Cutting quaterrylene into fragments: lower bounds in the Hubbard model

The molecule is C₄₀H₂₀, with the SMILES c1cc2cccc3c4ccc5c6ccc7c8cccc9cccc(c%10ccc(c%11ccc(c(c1)c23)c4c%115)c6c%107)c98. Its 40 carbons, numbered in that order, have one π orbital each, and the 50 bonds are 1–2–…–34, 36–37, 38–39, 1–34, 3–35, 7–35, 8–36, 11–37, 12–38, 15–39, 16–40, 20–40, 24–40, 25–39, 28–38, 29–37, 32–36 and 33–35. The Hamiltonian is H = −t Σ hᵢⱼ + U Σ nᵢ↑nᵢ↓, where hᵢⱼ = Σσ (c†ᵢσ cⱼσ + h.c.) hops along a bond. Here t = 1 and U = 4, so energies are in units of t.

We bound E₀, the lowest energy of this finite lattice model with 40 π electrons, using interacting pieces of at most six atoms.

Bounds are rounded outwards (lower ones down, upper ones up, after a tiny safety margin that can shift even round values), unless marked “about”. Gaps and percentages come from the printed numbers.

From above, the best determinant found, which breaks spin symmetry with |n↑ − n↓| up to 0.77, gives −22.877 and a matrix-product state of bond dimension 300 gives E₀ ≤ −27.394, with a hopping energy of −46.9. For a lower bound, put xᵢ = nᵢ − 1 and qᵢ = xᵢ²/2. Since Σxᵢ = 0, the on-site terms equal 4Σqᵢ. If H is cut into pieces, E₀ is at least the sum of their lowest eigenvalues, each taken over all electron numbers N and spins S (Anderson's bound).

Start with the bonds. Each term is shared equally among those of the 50 pieces that contain it. Like pieces share a row.

piece | how many | N, S | energy ≥
−h₁₂ + 2(q₁ + q₂) | 12 | 2, 0 | −1.23607
−h₂₃ + 2q₂ + (4/3)q₃ | 16 | 2, 0 | −1.33334
−h₃,₃₅ + (4/3)(q₃ + q₃₅) | 22 | 2, 0 | −1.44152

So E₀ ≥ −12×1.23607 − 16×1.33334 − 22×1.44152 = −67.87972. The pieces' ground states disagree: ⟨q₃⟩ is 0.154 in {2, 3} but 0.171 in {3, 35} (the symmetry-averaged trial state has 0.135). Moving a little of a term to the piece where it contributes the higher energy raises the sum.

The next table tunes the shares, then adds a free-electron piece that spans the whole graph (its minimum is −Σ|one-electron levels|), and then lets overlapping pieces trade terms Sᵢ·Sⱼ, xᵢxⱼ and longer hops that cancel in the sum.

pieces | how many | atoms in each | equal | tuned | free piece | trades | gap/hopping energy | seconds
bonds | 50 | 2 | −67.88 | −67.71 | −48.85 | −48.85 | 46% | 1.0
stars (an atom and its neighbours) | 40 | 3–4 | −39.34 | −34.13 | −34.13 | −33.85 | 14% | 1.9
connected triples | 80 | 3 | −44.77 | −41.07 | −39.30 | −39.27 | 25% | 3.7
hexagons | 11 | 6 | −36.55 | −36.42 | −35.69 | −35.58 | 17% | 4.2
connected sets of four | 152 | 4 | −44.55 | −33.41 | −33.41 | −32.51 | 11% | 29
bonds with all their neighbours | 50 | 4–6 | −38.54 | −32.45 | −32.45 | −31.09 | 7.9% | 53

For the bonds with all their neighbours, the three steps remove 55%, 0% and 12% of the equal shares' gap. The stars end above the hexagons, although the latter have up to six atoms. Without the free piece, the tuned bonds do worse than simply dropping U, which gives about −57.44.

Here is a whole certificate on the bonds with all their neighbours, with the shares from the column “tuned” rounded. Four pieces are left with no terms. Copies are images under the symmetries of H. A piece's slack is its mean in the symmetry-averaged trial state less its bound.

piece | copies | N, S | energy ≥ | slack
−0.15h₁₂ − 0.5h₂₃ − 0.4h₃₄ − 0.3h₃,₃₅ − 0.05q₁ + 1.6q₂ + 2.1q₃ + 0.35q₄ + 0.1q₃₅ | 4 | 5, 1/2 | −0.878 | 0.133
−0.35h₁₂ − 0.2h₁,₃₄ − 0.1h₂₃ + 1.2q₁ + 1.15q₂ − 0.1q₃ + 0.35q₃₄ | 4 | 3, 1/2 or 5, 1/2 | −0.459 | 0.064
−0.5h₁₂ − 0.75h₁,₃₄ − 0.25h₃₃,₃₄ + 2.85q₁ + 0.9q₂ − 0.25q₃₃ + 2.5q₃₄ | 4 | 3, 1/2 or 5, 1/2 | −1.030 | 0.127
−0.05(h₁,₃₄ + h₃₂,₃₃) − 0.1(h₃₃,₃₄ + h₃₃,₃₅) + 0.5q₃₃ + 0.35q₃₄ + 0.05q₃₅ | 4 | 5, 1/2 | −0.209 | 0.043
−0.1q₃₅ | 2 | 0, 0 or 2, 0 | −0.051 | 0.037
−0.2(h₃,₃₅ + h₃₃,₃₅) − 0.5h₆₇ − 0.4h₇₈ − 0.6h₇,₃₅ + 0.6q₆ + 2.8q₇ + 1.85q₃₅ | 4 | tie, 5 to 7 electrons | −1.208 | 0.205
−0.15h₆₇ − 0.2h₇₈ − 0.1(h₇,₃₅ + h₈₉) − 0.05h₈,₃₆ + 0.2q₆ + 0.95q₇ + 0.65q₈ + 0.05(q₉ + q₃₅) | 4 | 6, 0 | −0.359 | 0.073
−0.3h₇₈ − 0.85h₈₉ − 0.4h₈,₃₆ − 0.5h₉,₁₀ + 2.8q₈ + 3.3q₉ + 0.65q₁₀ + 0.15q₃₆ | 4 | 5, 1/2 | −1.332 | 0.216
−0.05(h₇₈ + h₈₉ + h₃₂,₃₆ + h₃₆,₃₇) − 0.15h₈,₃₆ + 0.45q₈ + 0.05q₉ + 0.5q₃₆ | 4 | tie, 5 to 7 electrons | −0.223 | 0.047
−0.35(h₈,₃₆ + h₃₂,₃₆) − 0.3(h₁₁,₃₇ + h₂₉,₃₇) − 0.7h₃₆,₃₇ + 0.1(q₈ + q₃₂) + 0.05(q₁₁ + q₂₉) + 2.7q₃₆ + 2.4q₃₇ | 2 | 6, 0 | −1.274 | 0.223
−0.5h₉,₁₀ − 0.9h₁₀,₁₁ − 0.4(h₁₁,₁₂ + h₁₁,₃₇) + 0.6q₉ + 3.25q₁₀ + 3.15q₁₁ + 0.05q₁₂ + 0.15q₃₇ | 4 | 5, 1/2 | −1.435 | 0.239
0.05(q₁₁ + q₁₂) | 2 | 2, 0 or 2, 1 | −0.001 | 0.014
−0.1(h₁₀,₁₁ + h₁₁,₁₂ + h₂₉,₃₇ + h₃₆,₃₇) − 0.2h₁₁,₃₇ + 0.1q₁₀ + 0.7q₁₁ + 0.65q₃₇ | 4 | tie, 5 to 7 electrons | −0.409 | 0.072

So E₀ ≥ −4×0.878 − 4×0.459 − 4×1.030 − 4×0.209 − 2×0.051 − 4×1.208 − 4×0.359 − 4×1.332 − 4×0.223 − 2×1.274 − 4×1.435 − 2×0.001 − 4×0.409 = −32.820. The slacks of all copies add up to 5.424, which is this certificate's gap up to rounding, and 18% of that lies in the piece on {9, 10, 11, 12, 37} and its images. The best entry in the table of all the cuts gives −31.09 ≤ E₀ ≤ −27.394.